Cutting an acyclic C₁₃H₁₅ anion into fragments: lower bounds in the Hubbard model

The neutral parent is C₁₃H₁₅, with the SMILES [CH2]C(=C)C(=C)C=C(C=C)C(=C)C=C. Its 13 carbons, numbered in that order, have one π orbital each, and the 12 bonds are 1–2–3, 4–5, 6–7–8–9, 10–11, 12–13, 2–4, 4–6, 7–10 and 10–12. The Hamiltonian is H = −t Σ hᵢⱼ + U Σ nᵢ↑nᵢ↓, where hᵢⱼ = Σσ (c†ᵢσ cⱼσ + h.c.) hops along a bond. Here t = 1 and U = 3, so energies are in units of t.

We bound E₀, the lowest energy of this finite lattice model with 14 π electrons, using interacting pieces of at most six atoms.

Bounds are rounded outwards (lower ones down, upper ones up). Gaps and percentages come from the printed numbers.

From above, the best determinant found, which breaks spin symmetry with |n↑ − n↓| up to 0.81, gives −4.744 and a matrix-product state of bond dimension 200 gives E₀ ≤ −6.045, with a hopping energy of −12.8. For a lower bound, put xᵢ = nᵢ − 1 and qᵢ = xᵢ²/2. Since Σxᵢ = 1, the on-site terms equal 3Σqᵢ + 1.5, and any multiple μ(Σxᵢ − 1) can be subtracted. If H is cut into pieces, E₀ is at least the sum of their lowest eigenvalues, each taken over all electron numbers N and spins S (Anderson's bound).

Start with the bonds. Each term is shared equally among those of the 12 pieces that contain it. Here μ = 1.8, which leaves a constant of 3.3. Like pieces share a row.

piece | how many | N, S | energy ≥
−h₁₂ + 3q₁ + q₂ − 1.8x₁ − 0.6x₂ | 4 | 2, 0 | −1.363
−h₂₄ + q₂ + q₄ − 0.6(x₂ + x₄) | 2 | 2, 0 | −1.562
−h₄₆ + q₄ + 1.5q₆ − 0.6x₄ − 0.9x₆ | 4 | 2, 0 | −1.482
−h₈₉ + 1.5q₈ + 3q₉ − 0.9x₈ − 1.8x₉ | 2 | 2, 0 | −1.232

So E₀ ≥ 3.3 − 4×1.363 − 2×1.562 − 4×1.482 − 2×1.232 = −13.668. The pieces' ground states disagree: ⟨q₈⟩ is 0.144 in {8, 9} but 0.179 in {7, 8} (the symmetry-averaged trial state has 0.149). Moving a little of a term to the piece where it contributes the higher energy raises the sum.

The next table tunes the shares, then adds a free-electron piece that spans the whole graph (its minimum is −Σ|one-electron levels|), and then lets overlapping pieces trade terms Sᵢ·Sⱼ, xᵢxⱼ and longer hops that cancel in the sum. Each entry has its own tuned μ. A piece that lies inside a larger one is dropped.

pieces | how many | atoms in each | equal | tuned | free piece | trades | gap/hopping energy | seconds
bonds | 12 | 2 | −13.665 | −13.376 | −9.393 | −9.393 | 26% | 1.4
stars (an atom and its neighbours) | 7 | 3–4 | −7.624 | −6.870 | −6.870 | −6.837 | 6.2% | 2.0
connected triples | 15 | 3 | −9.149 | −8.298 | −7.887 | −7.820 | 14% | 3.1
connected sets of four | 20 | 4 | −9.091 | −6.827 | −6.826 | −6.685 | 5.0% | 11
bonds with all their neighbours | 6 | 5–6 | −7.520 | −6.507 | −6.507 | −6.341 | 2.3% | 17

For the bonds with all their neighbours, the three steps remove 69%, 0% and 11% of the equal shares' gap.

Here is a whole certificate on the bonds with all their neighbours, with the shares from the column “tuned” rounded. Here μ = 0.85, which leaves a constant of 2.35. One piece is left with no terms. A piece's slack is its mean in the trial state less its bound.

piece | copies | N, S | energy ≥ | slack
−(h₁₂ + h₂₃) − 0.8h₂₄ − 0.6h₄₅ − 0.5h₄₆ + 3(q₁ + q₃) + 2.85q₂ + 1.8(q₄ + q₅) + 0.65q₆ − 0.85(x₁ + x₂ + x₃) − 0.5x₄ − 0.55x₅ − 0.15x₆ | 1 | 7, 1/2 | −2.685 | 0.069
−0.2h₂₄ − 0.4h₄₅ − 0.5h₄₆ − 0.25h₆₇ + 0.15q₂ + 1.2(q₄ + q₅) + 1.25q₆ + 0.2q₇ − 0.35x₄ − 0.3x₅ − 0.4x₆ − 0.15x₇ | 1 | 6, 1 | −1.026 | 0.098
−0.7h₆₇ − (h₇₈ + h₈₉) − 0.45h₇,₁₀ + 1.05q₆ + 2.3q₇ + 3(q₈ + q₉) + 0.35q₁₀ − 0.3x₆ − 0.6x₇ − 0.85(x₈ + x₉) − 0.05x₁₀ | 1 | 6, 0 | −2.448 | 0.214
−0.05(h₆₇ + h₇,₁₀ + h₁₀,₁₁) + 0.05q₆ + 0.1(q₇ + q₁₀ + q₁₁) − 0.05(x₇ + x₁₀ + x₁₁) | 1 | 4, 0 | −0.159 | 0.038
−0.5h₇,₁₀ − 0.95h₁₀,₁₁ − (h₁₀,₁₂ + h₁₂,₁₃) + 0.4q₇ + 2.55q₁₀ + 2.9q₁₁ + 3(q₁₂ + q₁₃) − 0.05x₇ − 0.75x₁₀ − 0.8x₁₁ − 0.85(x₁₂ + x₁₃) | 1 | 6, 0 | −2.577 | 0.080

So E₀ ≥ 2.35 − 2.685 − 1.026 − 2.448 − 0.159 − 2.577 = −6.545. The slacks add up to 0.499, which is this certificate's gap up to rounding, and 43% of that lies in the piece on {6, 7, 8, 9, 10}. The best entry in the table of all the cuts gives −6.341 ≤ E₀ ≤ −6.045.